Hydrogen in a hard sphere with a transverse electric field and a magnetic field

In atomic units and without spin, H = ½(p + A)² − 1/r + 0.2x, with A = 0.45(−y, x, 0), in the continuum ball r < 3, with ψ = 0 at its wall. Enclose E, the lowest level with odd parity in z. Levels are counted within that sector.

Bounds are rounded outwards (lower ones and floors down, upper ones up). Gaps come from the printed numbers.

Split off U = 0.2x + 0.10125(x² + y²), which is at least −0.6 in the ball. The rest, including 0.45L_z, separates, and local energies bound its first levels:
level | orbital (m) | at least | with U = −0.6
1 | 2p (0) | 0.481 | −0.119
2 | 3d (−1) | 0.842 | 0.242
3 | 4f (−2) | 1.303 | 0.703
4 | 3d (1) | 1.742 | 1.142

Try f = r(3 − r)Y(1, 0), where Y(ℓ, m) are normalized spherical harmonics with Condon–Shortley signs.
  xY(1, 0) = r[−(√10/10)Y(2, 1) + (√10/10)Y(2, −1)], and ⟨r⟩ = 15/8.
  (x² + y²)Y(1, 0) = r²[(2/5)Y(1, 0) − (2√21/35)Y(3, 0)], and ⟨r²⟩ = 15/4.
With ⟨½p²⟩ = 7/6 and ⟨1/r⟩ = 7/12, E ≤ 7/6 − 7/12 + 0.15188 ≤ 0.736, and the variance is 0.6038. Temple's bound E ≥ ⟨H⟩ − variance/(ρ − ⟨H⟩) needs a floor ρ under level 2 but above ⟨H⟩, and 0.242 is too low.

To raise it, replace U by sU − 0.6(1 − s), so that every level rises with s. A floor ρ for one level then stays valid at larger s. There, each negative root of (H − ρ)v = μ(H − ρ)²v in a basis gives a floor ρ + 1/μ for one of the levels below (Lehmann). With 455 polynomials, and each s chosen beforehand from their Ritz values:
s | floor used | new floors, from level 1 | seconds, given the matrices
0.45 | 1.142 for level 4 | 0.197, 0.605, 1.100 | 0.07
1 | 1.100 for level 3 | 0.566, 1.034 | 0.06
With ρ = 1.034 as the floor for level 2, the single function f gives about 0.7352 − 0.6038/0.2988, so E ≥ −1.3. Three orthogonal functions, each normalized, do better:
function | row of H | row of H² | coefficient
r(3 − r)Y(1, 0) | 0.73521, 0.56547, −0.12247 | 1.14437, 3.45533, −0.40582 | 20
r(3 − r)(r − 15/8)Y(1, 0) | 0.56547, 3.02748, −0.05692 | 3.45533, 16.56824, −0.48701 | −4
r²(3 − r)Y(2, 1) | −0.12247, −0.05692, 2.21509 | −0.40582, −0.48701, 6.90835 | 1
That mixture has ⟨H⟩ ≈ 249.82013/417 ≈ 0.599089, ⟨H²⟩ ≈ 164.55867/417 ≈ 0.394625 and variance 0.035717, so 0.516 ≤ E ≤ 0.600.

Lehmann's lower bound is Temple's for the best mixture. Here it and Ritz's upper bound use polynomials in r, x, y and z that vanish at the wall, and Δ ≈ 0.468 is the distance to level 2.
degree | functions | Lehmann from 1.034 | Ritz | gap/Δ | seconds, given the matrices
2 | 1 | −1.3 | 0.8 | 4.5 | 0.002
3 | 4 | 0.521 | 0.581 | 0.13 | 0.002
4 | 10 | 0.553 | 0.568 | 0.032 | 0.003
5 | 20 | 0.56551 | 0.56651 | 0.0021 | 0.003
6 | 35 | 0.566285 | 0.566385 | 2.1e-4 | 0.004
8 | 84 | 0.56637871 | 0.56637932 | 1.3e-6 | 0.006
10 | 165 | 0.5663793017 | 0.5663793030 | 2.8e-9 | 0.02
The first floor, 0.242, is below E itself.

The best function has ⟨x⟩ ≈ −0.315 (f has 0) and ⟨x² + y²⟩ ≈ 1.18 (f has 1.50), and its largest weights are 0.9436 on Y(1, 0), 0.0485 on Y(2, −1), 0.0056 on Y(2, 1), 0.0012 on Y(3, 0) and 9.8e-4 on Y(3, −2) (uncertified).

Scaling the applied fields:
factor | steps in s | level 2's floor before | after | lower | upper
0.1 | 0 | 1.187 | 1.187 | 0.48218 | 0.48219
0.3 | 1 | 0.977 | 1.175 | 0.48958 | 0.48959
0.7 | 1 | 0.557 | 1.073 | 0.52492 | 0.52494
1 | 2 | 0.242 | 1.034 | 0.56637 | 0.56638
1.3 | 4 | −0.073 | 1.020 | 0.61690 | 0.61691